Anharmonic zero-point energy of AsH₂⁻

In dimensionless normal coordinates q ∈ ℝ³, without rotational and Coriolis terms, model AsH₂⁻ by H = Σωᵢ(pᵢ² + qᵢ²)/2 + V₃ + V₄ + 0.3Σqᵢ⁶, with pᵢ = −i∂ᵢ. In cm⁻¹, ω₁ = 2029 (As–H stretch), ω₂ = 2029 (As–H stretch) and ω₃ = 979 (bend), and

V₃ = −464q₁²q₂ + 35q₁²q₃ − 153q₂³ + 46q₂q₃²,
V₄ = 15(q₁⁴ + q₂⁴) + 90q₁²q₂² − 36q₁²q₃² − 30q₂²q₃² − 0.41q₃⁴.

These are the leading terms, rounded, of a fit to B3LYP/def2-TZVPPD gradients, and the sextic wall is added by hand. Bound the lowest eigenvalue E. All claims are about this model, not about experiment.

Bounds, including any figure marked "at least", are rounded outwards (lower ones down, upper ones up), and the threshold for t is rounded up. Widths and percentages come from the printed numbers.

The wall is needed. Without it, the potential along q = t(0, 0, 1) is 489.5t² − 0.41t⁴, negative beyond t = 34.6, so a wave packet moved out there has arbitrarily low energy.

The harmonic ground state has energy 2518.5, plus ¾(30 − 0.41) + ¼(90 − 36 − 30) = 28.1925 from V₄ and 1.6875 from the wall. So E ≤ 2548.38. At second order, V₃'s mean slopes lower this by 438.5²/4058 + 17.5²/1958 = 47.54, and its three-quantum states by 11.92 (8.84 from q₁²q₂). The result, 2488.92, is no bound.

For polynomials Wᵢ(q), ‖(∂ᵢ + Wᵢ)ψ‖² ≥ 0 says that pᵢ² ≥ ∂ᵢWᵢ − Wᵢ². So E ≥ L if the potential plus Σωᵢ(∂ᵢWᵢ − Wᵢ²)/2 − L is a sum of squares. A semidefinite program finds W and Gram matrices of sizes 13 and 7, which are then made exact and checked. The slack is the distance from L to the best upper bound, 2492.55, relative to the 55.8 by which the harmonic state lies above that.

terms in Wᵢ | coefficients | L | slack | time
linear | 7 | 1708.2 | 1410% | 100 ms
linear, and qᵢ², qᵢ³ | 12 | 2234.7 | 462% | 80 ms
any quadratic (without qᵢ³) | 17 | 2348.6 | 258% | 80 ms
cubic in qᵢ and one other mode | 30 | 2481.6 | 20% | 70 ms
any cubic | 33 | 2481.7 | 19% | 90 ms

Ritz's method gives E ≤ 2502.89 with up to 2 quanta (10 states), 2492.64 with up to 4 quanta (35 states), 2492.56 with up to 6 quanta (84 states) and 2492.55 with up to 14 quanta (680 states).

The last certificate's largest terms are

W₁ ≈ 0.997q₁ − 0.15q₁q₂ − 0.009q₁q₃² + 0.008q₁q₃ + 0.006q₁q₂²
W₂ ≈ 0.996q₂ − 0.144 − 0.074q₂² − 0.069q₁² + 0.009q₃²
W₃ ≈ 0.987q₃ + 0.026q₂q₃ + 0.019q₁² − 0.018q₂²q₃ − 0.018q₁²q₃

To first order, −464q₁²q₂ calls for 2·(−464)/6087 = −0.15 as the coefficient of q₁q₂ in W₁; the optimum has −0.15. The dual program is a relaxation: it minimizes the energy over moments of q that obey just these inequalities. The next table gives the fall in L when one Wᵢ alone is kept linear, and uncertified moments for linear W / cubic W / the best Ritz state.

mode | loss | ⟨q⟩ | ⟨q²⟩ | ⟨q⁴⟩
1 (2029) | 160 | 0 | 0.751 / 0.521 / 0.515 | 14.96 / 0.62 / 0.80
2 (2029) | 140 | 0.069 / 0.216 / 0.210 | 0.642 / 0.566 / 0.557 | 9.63 / 0.77 / 0.96
3 (979) | 0.60 | −0.072 / −0.020 / −0.020 | 1.079 / 0.514 / 0.513 | 26.70 / 0.80 / 0.79

Of the first row's slack, the second row (one-mode terms) removes 67%, and the fourth (those and pairs of modes) 98.6%. For this model of AsH₂⁻, 2481.7 ≤ E ≤ 2492.55, a width of 0.44% of E. The harmonic value 2518.5 is too high by at least 25, and the second-order one is not excluded. With the wall raised from 0.3, the same methods give [2488.1, 2496.7] (width 8.6) at 0.9 and [2499, 2510] (width 11) at 3.

Gaps and ratios use the printed bounds unless stated. Intermediate decimals and uncertified values are each rounded from full precision. The final lower bound is the row 'any cubic', and needs its whole certificate, not just the terms printed.